# Bounds from the two-particle reduced Hamiltonian: 7 electrons in 5 orbitals of CuH₂

CuH₂, bent to 120°. It lies in the yz plane. Bond lengths in Å: Cu–H2, Cu–H3 1.51. We keep 7 electrons in 5 delocalized ROHF/def2-SVP orbitals of the doublet, named by their main parts, and freeze the other 24. Filled in the mean field: 1 = d(Cu), 2 = σ(Cu–H2) + σ(Cu–H3), 3 = σ(Cu–H2) − σ(Cu–H3). Half filled: 4 = dyz(Cu). Empty: 5 = σ*(H2–Cu–H3).

H = Σ h_pq E_pq + ½ Σ (pq|rs) (E_pq E_rs − δ_qr E_ps), where E_pq = a†_p↑ a_q↑ + a†_p↓ a_q↓. It is defined by these rounded integrals, in units of 10 millihartree, with h_pq = h_qp and (pq|rs) = (qp|rs) = (rs|pq). Any others are zero.
h11 = −419, h22 = −258, h33 = −263, h44 = −403, h55 = −200, h12 = −22, h15 = −19, h25 = −5, h34 = 62
(11|11) = 102, (11|22) = 40, (11|33) = 41, (11|44) = 90, (11|55) = 36, (22|22) = 36, (22|33) = 37, (22|44) = 39, (22|55) = 32, (33|33) = 40, (33|44) = 41, (33|55) = 33, (44|44) = 96, (44|55) = 35, (55|55) = 31
(12|12) = 3, (13|13) = 2, (14|14) = 4, (15|15) = 2, (23|23) = 14, (24|24) = 1, (25|25) = 5, (34|34) = 6, (35|35) = 6, (45|45) = 1
(11|12) = 11, (11|15) = 9, (11|25) = −1, (11|34) = −18, (22|25) = 4, (22|34) = −2, (33|12) = −1, (33|25) = 6, (33|34) = −2, (44|12) = 9, (44|15) = 7, (44|25) = −1, (44|34) = −19, (55|25) = 3, (55|34) = −1
(12|15) = 1, (12|25) = −2, (12|34) = −3, (13|14) = −1, (13|23) = −4, (13|24) = −1, (13|35) = −2, (13|45) = −1, (14|23) = −1, (14|45) = 1, (15|25) = −1, (15|34) = −2, (23|24) = 3, (23|35) = 8, (23|45) = 2, (24|35) = 2, (25|34) = 2, (35|45) = 2

Proved bounds are rounded outwards, and the gaps between them come from the printed numbers. Means, estimates and other approximate numbers below are rounded one at a time, so a list of them can miss its exact total in the last digit, and one that shows as zero may just be small. The bounds and gains that are used to compare choices come from unrounded coefficients, so a proof with rounded ones can differ from them. Choices that are combined are tuned again together, so their gains do not simply add.

The aim is to bound the lowest energy E of 7 electrons from below, with a proof that diagonalizes only a two-particle matrix.

## A trial state

H is small enough to diagonalize numerically, so we use the ground state and its energy to choose a short trial state, allowing up to nine configurations and 36 determinants in all. For an upper bound, mix these configurations, where |222↑0⟩ means a†_1↑ a†_1↓ a†_2↑ a†_2↓ a†_3↑ a†_3↓ a†_4↑ acting on the vacuum, and so on:
φ1 = |222↑0⟩
φ2 = |220↑2⟩
φ3 = |202↑2⟩
φ4 = |↑2↑2↓⟩ − |↓2↑2↑⟩
φ5 = |2↑↓2↑⟩ − |2↓↑2↑⟩
The determinant |222↑0⟩ has the energy −2·419 − 2·258 − 2·263 − 403 + 102 + 36 + 40 + 4·40 + 4·41 + 2·90 + 4·37 + 2·39 + 2·41 − 2·3 − 2·2 − 4 − 2·14 − 1 − 6 = −1342. By the Slater–Condon rules, the lower triangle of ⟨φi|H + 1342|φj⟩ is
φ1: 0
φ2: 6, 88
φ3: 5, 14, 89
φ4: −4, 1, 0, 98
φ5: 4, −2, −2, −16, 173
Take ψ = 50 φ1 − 3 φ2 − 2 φ3 + 2 φ4 − φ5. Then ⟨ψ|H + 1342|ψ⟩ = −2087 and ⟨ψ|ψ⟩ = 2523, so E ≤ −1342 − 2087/2523 ≤ −1342.82.

## Putting every pair in the lowest pair state

Each of N particles belongs to N − 1 pairs, so H is the sum over all pairs of M/(N − 1), where M = h(1) + h(2) + (N − 1) v(1, 2) is Coleman's reduced Hamiltonian for two particles, and v is the repulsion. If M's lowest eigenvalue is m, then M − m is a sum of projectors on pair states, each of which contributes the square of an operator that removes a pair. There are N(N − 1)/2 pairs, so E ≥ N m/2.

Write s12 for the singlet pair state of orbitals 1 and 2, t12 for their triplets, and so on. The diagonal of M is 2 h_pp + (N − 1)(pp|pp) for s_pp, and h_pp + h_qq + (N − 1)((pp|qq) ± (pq|pq)) for s_pq and t_pq. All eigenvalues below include the off-diagonal elements too, and were bounded in exact arithmetic.

With N = 7 electrons, the diagonal is
s11 −226, s12 −419, s13 −424, s14 −258, s15 −391, s22 −300, s23 −215, s24 −421, s25 −236, s33 −286, s34 −384, s35 −229, s44 −230, s45 −387, s55 −214
t12 −455, t13 −448, t14 −306, t15 −415, t23 −383, t24 −433, t25 −296, t34 −456, t35 −301, t45 −399
Its lowest singlet and triplet eigenvalues are at least −462.81 and −462.67, so E ≥ −3.5·462.81 = −1619.835.

The same can be done with the 3 holes. The completely filled state has the energy −1173. Holes repel each other as electrons do, and their one-particle matrix is minus the Fock matrix of that state, h′_pq = −h_pq − Σ_r (2 (pq|rr) − (pr|rq)):
h′11 = −86, h′22 = −51, h′33 = −53, h′44 = −91, h′55 = −89, h′12 = −10, h′15 = −7, h′25 = −1, h′34 = 5

With N = 3 holes, the diagonal is
s11 32, s12 −51, s13 −53, s14 11, s15 −99, s22 −30, s23 −2, s24 −62, s25 −66, s33 −26, s34 −50, s35 −64, s44 10, s45 −108, s55 −116
t12 −63, t13 −61, t14 −5, t15 −107, t23 −58, t24 −66, t25 −86, t34 −74, t35 −88, t45 −112
Its lowest singlet and triplet eigenvalues are at least −122.64 and −112.72, so E ≥ −1173 − 1.5·122.64 = −1356.96.

Holes do better, so go on with holes. The bound is still about 14.1 below the upper bound.

## Limits on how the pairs can be distributed

From now on let s12 and t12 also stand for the mean numbers of hole pairs in those states, and n1 for the mean number of holes in orbital 1. Counting pairs gives 2 n1 = 2 s11 + Σ_q (s1q + t1q), over q ≠ 1. The bound lets all 3 pairs sit in one state, which fermions can't do. None of these quantities can be negative:
- 1.5 − Σ s, summed over all singlet states, which is half the excess of the total spin squared over its least value.
- 1 − n_p + s_pp, 2 − n_p − n_q + 2 s_pq and 6 − 3 n_p − 3 n_q + 2 t_pq, from squaring the operators that add a pair of holes (the D condition).
- n_p − 2 s_pp, n_p + s_pq − t_pq and 3 n_p − 3 s_pq − t_pq, from squaring the operators that flip a spin in p, or move a particle from p to q without or with a spin matrix (the G condition).
Subtracting any positive multiples of them from H only lowers it, and changes only the diagonal of M and a constant. Subtracting x s_pq or x t_pq lowers that element by 2x, and subtracting x n_p lowers each element by x for each of its particles in p.

Optimizing all 71 quantities together shows that they could raise the bound to about −1347.01 (computed, not proved), and we look for a short proof that comes close to that. We add a few quantities at a time, and stop when the rest would close little of the gap to the upper bound.

## Round 1

The bound so far would be reached by about these numbers of pairs, after sharing out any under 0.1 among the rest:
s15 = 0.52, s55 = 2.48
They imply n ≈ (0.26, 0.00, 0.00, 0.00, 2.74), against (0.00, 0.00, 0.01, 1.00, 1.99) in ψ. That puts more than two holes in orbital 5. By itself a quantity can help only if it is negative for these numbers, and it can be used most heavily if it is nearly zero in ψ. Each table has a selection of the quantities not yet subtracted. Of those that are clearly negative, it has up to seven that are most negative compared with their effect on M, and any with Σ s. Of those that are clearly positive, it has the one that is smallest in ψ. The last column is what each quantity would add alone, with the best multiples (computed, not proved).

| quantity | for these numbers | in ψ | gain |
| --- | --- | --- | --- |
| 1.5 − Σ s | −1.50 | 0.00 | 7.4 |
| n5 − 2 s55 | −2.22 | 0.00 | 7.4 |
| n1 + s13 − t13 | 0.26 | 0.00 | 0.0 |
| 6 − 3 n1 − 3 n5 + 2 t15 | −3.00 | 0.03 | 9.2 |
| 2 − n2 − n5 + 2 s25 | −0.74 | 0.01 | 3.8 |
| 6 − 3 n2 − 3 n5 + 2 t25 | −2.22 | 0.03 | 6.9 |
| 2 − n3 − n5 + 2 s35 | −0.74 | 0.01 | 6.1 |
| 6 − 3 n3 − 3 n5 + 2 t35 | −2.22 | 0.02 | 6.8 |

Optimizing these together, and leaving out those that add little, leads us to subtract
3.3(6 − 3 n1 − 3 n5 + 2 t15)

This leaves the constant 19.8 to pay, and the diagonal of M becomes
s11 51.8, s12 −41.1, s13 −43.1, s14 20.9, s15 −79.2, s22 −30, s23 −2, s24 −62, s25 −56.1, s33 −26, s34 −50, s35 −54.1, s44 10, s45 −98.1, s55 −96.2
t12 −53.1, t13 −51.1, t14 4.9, t15 −100.4, t23 −58, t24 −66, t25 −76.1, t34 −74, t35 −78.1, t45 −102.1
Its lowest singlet and triplet eigenvalues are at least −103.32 and −103.24, so E ≥ −1173 − 1.5·103.32 − 19.8 = −1347.78.

## Round 2

The bound so far would be reached by about these numbers of pairs, after sharing out any under 0.1 among the rest:
s15 = 0.26, s55 = 1.27, t15 = 1.36, t25 = 0.11
They imply n ≈ (0.81, 0.06, 0.00, 0.00, 2.14).

| quantity | for these numbers | in ψ | gain |
| --- | --- | --- | --- |
| n5 − 2 s55 | −0.41 | 0.00 | 0.2 |
| 2 − n1 − n5 + 2 s15 | −0.43 | 0.02 | 0.2 |
| n1 + s15 − t15 | −0.29 | 0.01 | 0.1 |
| 3 n1 − 3 s15 − t15 | 0.29 | 0.00 | 0.0 |
| 2 − n2 − n5 + 2 s25 | −0.19 | 0.01 | 0.2 |
| 2 − n3 − n5 + 2 s35 | −0.14 | 0.01 | 0.2 |
| 6 − 3 n3 − 3 n5 + 2 t35 | −0.41 | 0.02 | 0.2 |
| 2 − n4 − n5 + 2 s45 | −0.14 | 0.01 | 0.1 |

Optimizing these together with the ones subtracted earlier, and leaving out those that add little, leads us to subtract, in all,
3.8(n5 − 2 s55) + 2.2(3 n1 − 3 s15 − t15) + 0.5(2 − n4 − n5 + 2 s45)

This leaves the constant 1 to pay, and the diagonal of M becomes
s11 18.8, s12 −57.6, s13 −59.6, s14 4.9, s15 −95.7, s22 −30, s23 −2, s24 −61.5, s25 −69.3, s33 −26, s34 −49.5, s35 −67.3, s44 11, s45 −112.8, s55 −107.4
t12 −69.6, t13 −67.6, t14 −11.1, t15 −112.5, t23 −58, t24 −65.5, t25 −89.3, t34 −73.5, t35 −91.3, t45 −114.8
Its lowest singlet and triplet eigenvalues are at least −115.5 and −115.53, so E ≥ −1173 − 1.5·115.53 − 1 = −1347.295.

## Where the slack is

As we saw, all the quantities together give about −1347.01. They only change the diagonal of M. The full D, Q and G conditions, whose squares also mix different orbitals, would give about −1343.17 with the same limit on the spin (both computed, not proved).

The lower bound is at most 4.48 below the upper bound. Evaluating each nonnegative part in ψ shows where that slack lies.

| part | slack |
| --- | --- |
| 3.8(n5 − 2 s55) | 0.02 |
| 2.2(3 n1 − 3 s15 − t15) | 0.00 |
| 0.5(2 − n4 − n5 + 2 s45) | 0.00 |
| the pairs above the lowest eigenvalue of M | 4.45 |
| rounding of the total and of the rows above | 0.01 |

## Result

So, rounding outwards, −1347.30 ≤ E ≤ −1342.82 is proved for this Hamiltonian. The window is 4.48 wide (about 45 millihartree). Diagonalizing in floating point gives E ≈ −1342.99, which isn't part of the proof.

# The same method for one C–O σ bond and two lone pairs of malonaldehyde enol with its C4–O5 bond stretched to 2.15 Å

Malonaldehyde enol (C₃H₄O₂, SMILES O=C/C=C\O, with its heavy atoms numbered from the left), with its C4–O5 bond stretched from 1.33 to 2.15 Å. We keep 6 electrons in 5 localized RHF/6-31G orbitals, and freeze the other 32. Filled in the mean field: 1 = sp(O5), 2 = σ(C4–O5), 3 = p(O5). Empty: 4 = σ*(C4–O5), 5 = outer p(O5). Outer orbitals lie beyond the valence shells.

H = Σ h_pq E_pq + ½ Σ (pq|rs) (E_pq E_rs − δ_qr E_ps), where E_pq = a†_p↑ a_q↑ + a†_p↓ a_q↓. It is defined by these rounded integrals, in units of 10 millihartree, with h_pq = h_qp and (pq|rs) = (qp|rs) = (rs|pq). Any others are zero.
h11 = −412, h22 = −308, h33 = −364, h44 = −242, h55 = −209, h12 = −17, h14 = 5, h24 = 83, h35 = 78
(11|11) = 88, (11|22) = 54, (11|33) = 73, (11|44) = 45, (11|55) = 62, (22|22) = 54, (22|33) = 53, (22|44) = 50, (22|55) = 47, (33|33) = 77, (33|44) = 44, (33|55) = 65, (44|44) = 55, (44|55) = 40, (55|55) = 58
(12|12) = 6, (13|13) = 12, (14|14) = 5, (15|15) = 4, (23|23) = 3, (24|24) = 18, (25|25) = 1, (34|34) = 2, (35|35) = 16, (45|45) = 1
(11|12) = −1, (11|14) = 1, (11|24) = −21, (11|35) = −20, (22|12) = 4, (22|14) = −3, (22|24) = −8, (22|35) = −11, (33|12) = 1, (33|14) = −1, (33|24) = −20, (33|35) = −21, (44|12) = 2, (44|14) = −3, (44|24) = 2, (44|35) = −9, (55|12) = 1, (55|24) = −15, (55|35) = −16
(12|14) = −5, (13|15) = −4, (13|23) = 2, (13|34) = −1, (13|45) = 1, (14|35) = 1, (15|34) = 1, (23|34) = −2, (23|45) = 1, (24|35) = 9, (25|34) = 1, (25|45) = −1, (34|45) = −1

The aim is to bound the lowest energy E of 6 electrons from below, with a proof that diagonalizes only a two-particle matrix.

## A trial state

H is small enough to diagonalize numerically, so we use the ground state and its energy to choose a short trial state, allowing up to nine configurations and 36 determinants in all. For an upper bound, mix these configurations, where |2↑2↓0⟩ means a†_1↑ a†_1↓ a†_2↑ a†_3↑ a†_3↓ a†_4↓ acting on the vacuum, and so on:
φ1 = |22200⟩
φ2 = |20220⟩
φ3 = |22002⟩
φ4 = |2↑↑↓↓⟩ − |2↑↓↓↑⟩ − |2↓↑↑↓⟩ + |2↓↓↑↑⟩
φ5 = |2↑2↓0⟩ − |2↓2↑0⟩
φ6 = |↑↓220⟩ − |↓↑220⟩
φ7 = |20022⟩
φ8 = |02220⟩
The determinant |22200⟩ has the energy −2·412 − 2·308 − 2·364 + 88 + 54 + 77 + 4·54 + 4·73 + 4·53 − 2·6 − 2·12 − 2·3 = −1271. By the Slater–Condon rules, the lower triangle of ⟨φi|H + 1271|φj⟩ is
φ1: 0
φ2: 18, 65
φ3: 16, 0, 243
φ4: −34, −34, −34, 730
φ5: 0, 20, 0, −6, 92
φ6: 0, −28, 0, 2, 2, 214
φ7: 0, 16, 18, −34, 0, 0, 314
φ8: 5, 6, 0, 0, 10, −18, 0, 171
Take ψ = 100 φ1 − 27 φ2 − 6 φ3 + 3 φ4 + 6 φ5 − 4 φ6 + 2 φ7 − 3 φ8. Then ⟨ψ|H + 1271|ψ⟩ = −76110 and ⟨ψ|ψ⟩ = 10918, so E ≤ −1271 − 76110/10918 ≤ −1277.97.

## Putting every pair in the lowest pair state

All eigenvalues below include the off-diagonal elements too, and were bounded in exact arithmetic.

With N = 6 electrons, the diagonal is
s11 −384, s12 −420, s13 −351, s14 −404, s15 −291, s22 −346, s23 −392, s24 −210, s25 −277, s33 −343, s34 −376, s35 −168, s44 −209, s45 −246, s55 −128
t12 −480, t13 −471, t14 −454, t15 −331, t23 −422, t24 −390, t25 −287, t34 −396, t35 −328, t45 −256
Its lowest singlet and triplet eigenvalues are at least −473.13 and −481.62, so E ≥ −3·481.62 = −1444.86.

The same can be done with the 4 holes. The completely filled state has the energy −742. Holes repel each other as electrons do, and their one-particle matrix is minus the Fock matrix of that state, h′_pq = −h_pq − Σ_r (2 (pq|rr) − (pr|rq)):
h′11 = −117, h′22 = −126, h′33 = −150, h′44 = −145, h′55 = −255, h′12 = 8, h′14 = 4, h′24 = 27, h′35 = 34

With N = 4 holes, the diagonal is
s11 30, s12 −63, s13 −12, s14 −112, s15 −174, s22 −90, s23 −108, s24 −67, s25 −237, s33 −69, s34 −157, s35 −162, s44 −125, s45 −277, s55 −336
t12 −99, t13 −84, t14 −142, t15 −198, t23 −126, t24 −175, t25 −243, t34 −169, t35 −258, t45 −283
Its lowest singlet and triplet eigenvalues are at least −345.36 and −295.39, so E ≥ −742 − 2·345.36 = −1432.72.

Holes do better, so go on with holes. The bound is still about 154.8 below the upper bound.

## Limits on how the pairs can be distributed

From now on let s12 and t12 also stand for the mean numbers of hole pairs in those states, and n1 for the mean number of holes in orbital 1. Counting pairs gives 3 n1 = 2 s11 + Σ_q (s1q + t1q), over q ≠ 1. The bound lets all 6 pairs sit in one state, which fermions can't do. None of these quantities can be negative:
- 3 − Σ s, summed over all singlet states, which is half the excess of the total spin squared over its least value.
- 1 − n_p + s_pp, 2 − n_p − n_q + 2 s_pq and 6 − 3 n_p − 3 n_q + 2 t_pq, from squaring the operators that add a pair of holes (the D condition).
- n_p − 2 s_pp, n_p + s_pq − t_pq and 3 n_p − 3 s_pq − t_pq, from squaring the operators that flip a spin in p, or move a particle from p to q without or with a spin matrix (the G condition).
Subtracting x s_pq or x t_pq lowers that element by 3x, and subtracting x n_p lowers each element by x for each of its particles in p.

Optimizing all 71 quantities together shows that they could raise the bound to about −1313.70 (computed, not proved), and we look for a short proof that comes close to that.

## Round 1

The bound so far would be reached by about these numbers of pairs, after sharing out any under 0.1 among the rest:
s33 = 0.15, s55 = 5.85
They imply n ≈ (0.00, 0.00, 0.10, 0.00, 3.90), against (0.00, 0.15, 0.01, 1.85, 1.99) in ψ. That puts more than two holes in orbital 5. The last column is what each quantity would add alone, with the best multiples (computed, not proved).

| quantity | for these numbers | in ψ | gain |
| --- | --- | --- | --- |
| 3 − Σ s | −3.00 | 0.00 | 50.0 |
| n5 − 2 s55 | −7.80 | 0.00 | 80.2 |
| 6 − 3 n1 − 3 n5 + 2 t15 | −5.70 | 0.03 | 90.4 |
| 6 − 3 n2 − 3 n5 + 2 t25 | −5.70 | 0.02 | 74.2 |
| n3 + s34 − t34 | 0.10 | 0.00 | 0.0 |
| 2 − n3 − n5 + 2 s35 | −2.00 | 0.01 | 41.9 |
| 6 − 3 n3 − 3 n5 + 2 t35 | −6.00 | 0.00 | 87.3 |
| 6 − 3 n4 − 3 n5 + 2 t45 | −5.70 | 0.01 | 51.2 |

Optimizing these together, and leaving out those that add little, leads us to subtract
6.6(2 − n3 − n5 + 2 s35) + 14.6(6 − 3 n3 − 3 n5 + 2 t35)

This leaves the constant 100.8 to pay, and the diagonal of M becomes
s11 30, s12 −63, s13 38.4, s14 −112, s15 −123.6, s22 −90, s23 −57.6, s24 −67, s25 −186.6, s33 31.8, s34 −106.6, s35 −100.8, s44 −125, s45 −226.6, s55 −235.2
t12 −99, t13 −33.6, t14 −142, t15 −147.6, t23 −75.6, t24 −175, t25 −192.6, t34 −118.6, t35 −244.8, t45 −232.6
Its lowest singlet and triplet eigenvalues are at least −244.86 and −244.99, so E ≥ −742 − 2·244.99 − 100.8 = −1332.78.

## Round 2

The bound so far would be reached by about these numbers of pairs, after sharing out any under 0.1 among the rest:
t23 = 0.15, t25 = 0.77, t34 = 0.18, t45 = 4.9
They imply n ≈ (0.00, 0.31, 0.11, 1.69, 1.89).

| quantity | for these numbers | in ψ | gain |
| --- | --- | --- | --- |
| 3 − Σ s | 3.00 | 0.00 | 0.0 |
| 1 − n4 + s44 | −0.69 | 0.07 | 12.2 |
| 1 − n5 + s55 | −0.89 | 0.00 | 17.8 |
| 2 − n2 − n5 + 2 s25 | −0.20 | 0.01 | 0.2 |
| n2 + s25 − t25 | −0.46 | 0.00 | 0.5 |
| 2 − n4 − n5 + 2 s45 | −1.58 | 0.00 | 0.4 |
| n4 + s45 − t45 | −3.21 | 0.01 | 0.7 |
| n5 + s45 − t45 | −3.01 | 0.15 | 0.7 |

Optimizing these together with the ones subtracted earlier, and leaving out those that add little, leads us to subtract, in all,
20.5(1 − n5 + s55) + 26.6(2 − n3 − n5 + 2 s35) + 21.7(6 − 3 n3 − 3 n5 + 2 t35)

This leaves the constant 203.9 to pay, and the diagonal of M becomes
s11 30, s12 −63, s13 79.7, s14 −112, s15 −61.8, s22 −90, s23 −16.3, s24 −67, s25 −124.8, s33 114.4, s34 −65.3, s35 −117.7, s44 −125, s45 −164.8, s55 −173.1
t12 −99, t13 7.7, t14 −142, t15 −85.8, t23 −34.3, t24 −175, t25 −130.8, t34 −77.3, t35 −184.3, t45 −170.8
Its lowest singlet and triplet eigenvalues are at least −184.53 and −184.52, so E ≥ −742 − 2·184.53 − 203.9 = −1314.96.

## Where the slack is

As we saw, all the quantities together give about −1313.70. They only change the diagonal of M. The full D, Q and G conditions, whose squares also mix different orbitals, would give about −1278.35 with the same limit on the spin (both computed, not proved).

The lower bound is at most 36.99 below the upper bound.

| part | slack |
| --- | --- |
| 20.5(1 − n5 + s55) | 0.08 |
| 26.6(2 − n3 − n5 + 2 s35) | 0.18 |
| 21.7(6 − 3 n3 − 3 n5 + 2 t35) | 0.00 |
| the pairs above the lowest eigenvalue of M | 36.74 |
| rounding of the total and of the rows above | −0.01 |

## Result

So −1314.96 ≤ E ≤ −1277.97 is proved for this Hamiltonian. The window is 36.99 wide (about 370 millihartree). Diagonalizing in floating point gives E ≈ −1278.12, which isn't part of the proof.

# The same method for 3 electrons in 4 orbitals of GeF at 3.45 Å

GeF, with its nuclei 3.45 Å apart along z. We keep 3 electrons in 4 localized ROHF/def2-SVP orbitals of the doublet, and freeze the other 38. Filled in the mean field: 1 = pz(F). Half filled: 2 = px(Ge). Empty: 3 = py(Ge), 4 = pz(Ge).

H = Σ h_pq E_pq + ½ Σ (pq|rs) (E_pq E_rs − δ_qr E_ps), where E_pq = a†_p↑ a_q↑ + a†_p↓ a_q↓. It is defined by these rounded integrals, in units of 10 millihartree, with h_pq = h_qp and (pq|rs) = (qp|rs) = (rs|pq). Any others are zero.
h11 = −119, h22 = −72, h33 = −72, h44 = −78, h14 = −14
(11|11) = 71, (11|22) = 16, (11|33) = 17, (11|44) = 26, (22|22) = 37, (22|33) = 32, (22|44) = 31, (33|33) = 36, (33|44) = 30, (44|44) = 34
(14|14) = 8, (23|23) = 2, (24|24) = 2, (34|34) = 2
(11|14) = 18, (22|14) = −5, (33|14) = −5, (44|14) = −2
(12|24) = −1, (13|34) = −1

The aim is to bound the lowest energy E of 3 electrons from below, with a proof that diagonalizes only a two-particle matrix.

## A trial state

H is small enough to diagonalize numerically, so we use the ground state and its energy to choose a short trial state, allowing up to nine configurations and 36 determinants in all. For an upper bound, mix these configurations, where |2↑00⟩ means a†_1↑ a†_1↓ a†_2↑ acting on the vacuum, and so on:
φ1 = |2↑00⟩
φ2 = |0↑02⟩
φ3 = |↑↑0↓⟩ + |↑↓0↑⟩ − 2|↓↑0↑⟩
The determinant |2↑00⟩ has the energy −2·119 − 72 + 71 + 2·16 = −207. By the Slater–Condon rules, the lower triangle of ⟨φi|H + 207|φj⟩ is
φ1: 0
φ2: 8, 73
φ3: 0, 63, 78
Take ψ = 10 φ1 − 3 φ2 + 2 φ3. Then ⟨ψ|H + 207|ψ⟩ = −267 and ⟨ψ|ψ⟩ = 133, so E ≤ −207 − 267/133 ≤ −209.00.

## Putting every pair in the lowest pair state

All eigenvalues below include the off-diagonal elements too, and were bounded in exact arithmetic.

With N = 3 electrons, the diagonal is
s11 −96, s12 −159, s13 −157, s14 −129, s22 −70, s23 −76, s24 −84, s33 −72, s34 −86, s44 −88
t12 −159, t13 −157, t14 −161, t23 −84, t24 −92, t34 −94
Its lowest singlet and triplet eigenvalues are at least −167.14 and −165.58, so E ≥ −1.5·167.14 = −250.71.

The same can be done with the 5 holes. The completely filled state has the energy 76. Holes repel each other as electrons do, and their one-particle matrix is minus the Fock matrix of that state, h′_pq = −h_pq − Σ_r (2 (pq|rr) − (pr|rq)):
h′11 = −62, h′22 = −119, h′33 = −118, h′44 = −118, h′14 = 16

With N = 5 holes, the diagonal is
s11 160, s12 −117, s13 −112, s14 −44, s22 −90, s23 −101, s24 −105, s33 −92, s34 −108, s44 −100
t12 −117, t13 −112, t14 −108, t23 −117, t24 −121, t34 −124
Its lowest singlet and triplet eigenvalues are at least −121 and −124, so E ≥ 76 − 2.5·124 = −234.

Holes do better, so go on with holes. The bound is still about 25.0 below the upper bound.

## Limits on how the pairs can be distributed

From now on let s12 and t12 also stand for the mean numbers of hole pairs in those states, and n1 for the mean number of holes in orbital 1. Counting pairs gives 4 n1 = 2 s11 + Σ_q (s1q + t1q), over q ≠ 1. The bound lets all 10 pairs sit in one state, which fermions can't do. None of these quantities can be negative:
- 4 − Σ s, summed over all singlet states, which is half the excess of the total spin squared over its least value.
- 1 − n_p + s_pp, 2 − n_p − n_q + 2 s_pq and 6 − 3 n_p − 3 n_q + 2 t_pq, from squaring the operators that add a pair of holes (the D condition).
- n_p − 2 s_pp, n_p + s_pq − t_pq and 3 n_p − 3 s_pq − t_pq, from squaring the operators that flip a spin in p, or move a particle from p to q without or with a spin matrix (the G condition).
Subtracting x s_pq or x t_pq lowers that element by 4x, and subtracting x n_p lowers each element by x for each of its particles in p.

Optimizing all 45 quantities together shows that they could raise the bound to about −215.99 (computed, not proved), and we look for a short proof that comes close to that.

## Round 1

The bound so far would be reached by about these numbers of pairs, after sharing out any under 0.1 among the rest:
t34 = 10
They imply n ≈ (0.00, 0.00, 2.50, 2.50), against (0.32, 1.00, 2.00, 1.68) in ψ. That puts more than two holes in orbitals 3 and 4. The last column is what each quantity would add alone, with the best multiples (computed, not proved).

| quantity | for these numbers | in ψ | gain |
| --- | --- | --- | --- |
| 4 − Σ s | 4.00 | 0.00 | 0.0 |
| 1 − n3 + s33 | −1.50 | 0.00 | 4.5 |
| 1 − n4 + s44 | −1.50 | 0.07 | 5.4 |
| 2 − n3 − n4 + 2 s34 | −3.00 | 0.00 | 3.8 |
| n3 + s34 − t34 | −7.50 | 0.32 | 7.5 |
| 3 n3 − 3 s34 − t34 | −2.50 | 0.95 | 4.4 |
| n4 + s34 − t34 | −7.50 | 0.00 | 5.6 |
| 3 n4 − 3 s34 − t34 | −2.50 | 0.00 | 1.9 |

Optimizing these together, and leaving out those that add little, leads us to subtract
0.6(4 − Σ s) + 2.9(1 − n4 + s44) + (n3 + s34 − t34)

This leaves the constant 5.3 to pay, and the diagonal of M becomes
s11 162.4, s12 −114.6, s13 −110.6, s14 −38.7, s22 −87.6, s23 −99.6, s24 −99.7, s33 −91.6, s34 −107.7, s44 −103.4
t12 −117, t13 −113, t14 −105.1, t23 −118, t24 −118.1, t34 −118.1
Its lowest singlet and triplet eigenvalues are at least −118.09 and −118.1, so E ≥ 76 − 2.5·118.1 − 5.3 = −224.55.

## Round 2

The bound so far would be reached by about these numbers of pairs, after sharing out any under 0.1 among the rest:
s12 = 3.37, s24 = 0.63, t23 = 2.63, t24 = 2.49, t34 = 0.88
They imply n ≈ (0.84, 2.28, 0.88, 1.00).

| quantity | for these numbers | in ψ | gain |
| --- | --- | --- | --- |
| 1 − n2 + s22 | −1.28 | 0.00 | 0.8 |
| 1 − n3 + s33 | 0.12 | 0.00 | 0.0 |
| 6 − 3 n1 − 3 n2 + 2 t12 | −3.37 | 2.35 | 0.4 |
| 3 n1 − 3 s12 − t12 | −7.58 | 0.29 | 1.0 |
| 3 n2 − 3 s12 − t12 | −3.27 | 2.35 | 0.7 |
| 2 − n2 − n3 + 2 s23 | −1.16 | 0.00 | 2.0 |
| n3 + s23 − t23 | −1.75 | 1.00 | 0.7 |
| n4 + s24 − t24 | −0.86 | 0.75 | 0.1 |

Optimizing these together with the ones subtracted earlier, and leaving out those that add little, leads us to subtract, in all,
1.3(4 − Σ s) + 4.9(1 − n2 + s22) + 6.7(1 − n3 + s33) + 0.9(1 − n4 + s44) + 3.7(2 − n2 − n3 + 2 s23) + 1.1(n4 + s24 − t24) + 1.8(n3 + s34 − t34)

This leaves the constant 25.1 to pay, and the diagonal of M becomes
s11 165.2, s12 −103.2, s13 −98.2, s14 −39, s22 −87.2, s23 −108.2, s24 −95.8, s33 −96.4, s34 −101.6, s44 −98.8
t12 −108.4, t13 −103.4, t14 −108.2, t23 −99.8, t24 −108.2, t34 −108.4
Its lowest singlet and triplet eigenvalues are at least −108.4 and −108.4, so E ≥ 76 − 2.5·108.4 − 25.1 = −220.1.

## Round 3

The bound so far would be reached by about these numbers of pairs, after sharing out any under 0.1 among the rest:
s12 = 0.31, s13 = 0.77, s23 = 0.2, s24 = 0.12, s33 = 0.36, s34 = 1.2, s44 = 1.01, t12 = 1.32, t24 = 2.14, t34 = 2.57
They imply n ≈ (0.60, 1.02, 1.37, 2.01).

| quantity | for these numbers | in ψ | gain |
| --- | --- | --- | --- |
| n3 − 2 s33 | 0.65 | 0.00 | 0.0 |
| n1 + s12 − t12 | −0.41 | 0.34 | 0.1 |
| 2 − n1 − n4 + 2 s14 | −0.61 | 0.27 | 0.8 |
| 6 − 3 n1 − 3 n4 + 2 t14 | −1.84 | 0.09 | 1.8 |
| 6 − 3 n2 − 3 n3 + 2 t23 | −1.16 | 0.00 | 0.7 |
| 2 − n2 − n4 + 2 s24 | −0.80 | 0.07 | 1.2 |
| n2 + s24 − t24 | −1.00 | 0.07 | 0.8 |
| 3 n3 − 3 s34 − t34 | −2.08 | 0.95 | 1.2 |

Optimizing these together with the ones subtracted earlier, and leaving out those that add little, leads us to subtract, in all,
1.2(4 − Σ s) + 5.3(1 − n2 + s22) + 4.9(1 − n3 + s33) + 3.2(1 − n4 + s44) + 1.8(2 − n1 − n4 + 2 s14) + 0.9(6 − 3 n1 − 3 n4 + 2 t14) + 3(2 − n2 − n3 + 2 s23) + 0.4(6 − 3 n2 − 3 n3 + 2 t23) + 0.9(2 − n2 − n4 + 2 s24) + 1.4(n3 + s34 − t34)

This leaves the constant 37.4 to pay, and the diagonal of M becomes
s11 173.8, s12 −97.3, s13 −95, s14 −40.5, s22 −85.6, s23 −102.1, s24 −88.4, s33 −91.4, s34 −92.5, s44 −90.8
t12 −102.1, t13 −99.8, t14 −102.1, t23 −102.1, t24 −102, t34 −102.1
Its lowest singlet and triplet eigenvalues are at least −102.1 and −102.1, so E ≥ 76 − 2.5·102.1 − 37.4 = −216.65.

## Where the slack is

As we saw, all the quantities together give about −215.99. They only change the diagonal of M. The full D, Q and G conditions, whose squares also mix different orbitals, would give about −209.32 with the same limit on the spin (both computed, not proved).

The lower bound is at most 7.65 below the upper bound.

| part | slack |
| --- | --- |
| 1.2(4 − Σ s) | 0.00 |
| 5.3(1 − n2 + s22) | 0.00 |
| 4.9(1 − n3 + s33) | 0.00 |
| 3.2(1 − n4 + s44) | 0.22 |
| 1.8(2 − n1 − n4 + 2 s14) | 0.49 |
| 0.9(6 − 3 n1 − 3 n4 + 2 t14) | 0.08 |
| 3(2 − n2 − n3 + 2 s23) | 0.00 |
| 0.4(6 − 3 n2 − 3 n3 + 2 t23) | 0.00 |
| 0.9(2 − n2 − n4 + 2 s24) | 0.06 |
| 1.4(n3 + s34 − t34) | 0.44 |
| the pairs above the lowest eigenvalue of M | 6.35 |
| rounding of the total and of the rows above | 0.01 |

## Result

So −216.65 ≤ E ≤ −209.00 is proved for this Hamiltonian. The window is 7.65 wide (about 77 millihartree). Diagonalizing in floating point gives E ≈ −209.16, which isn't part of the proof.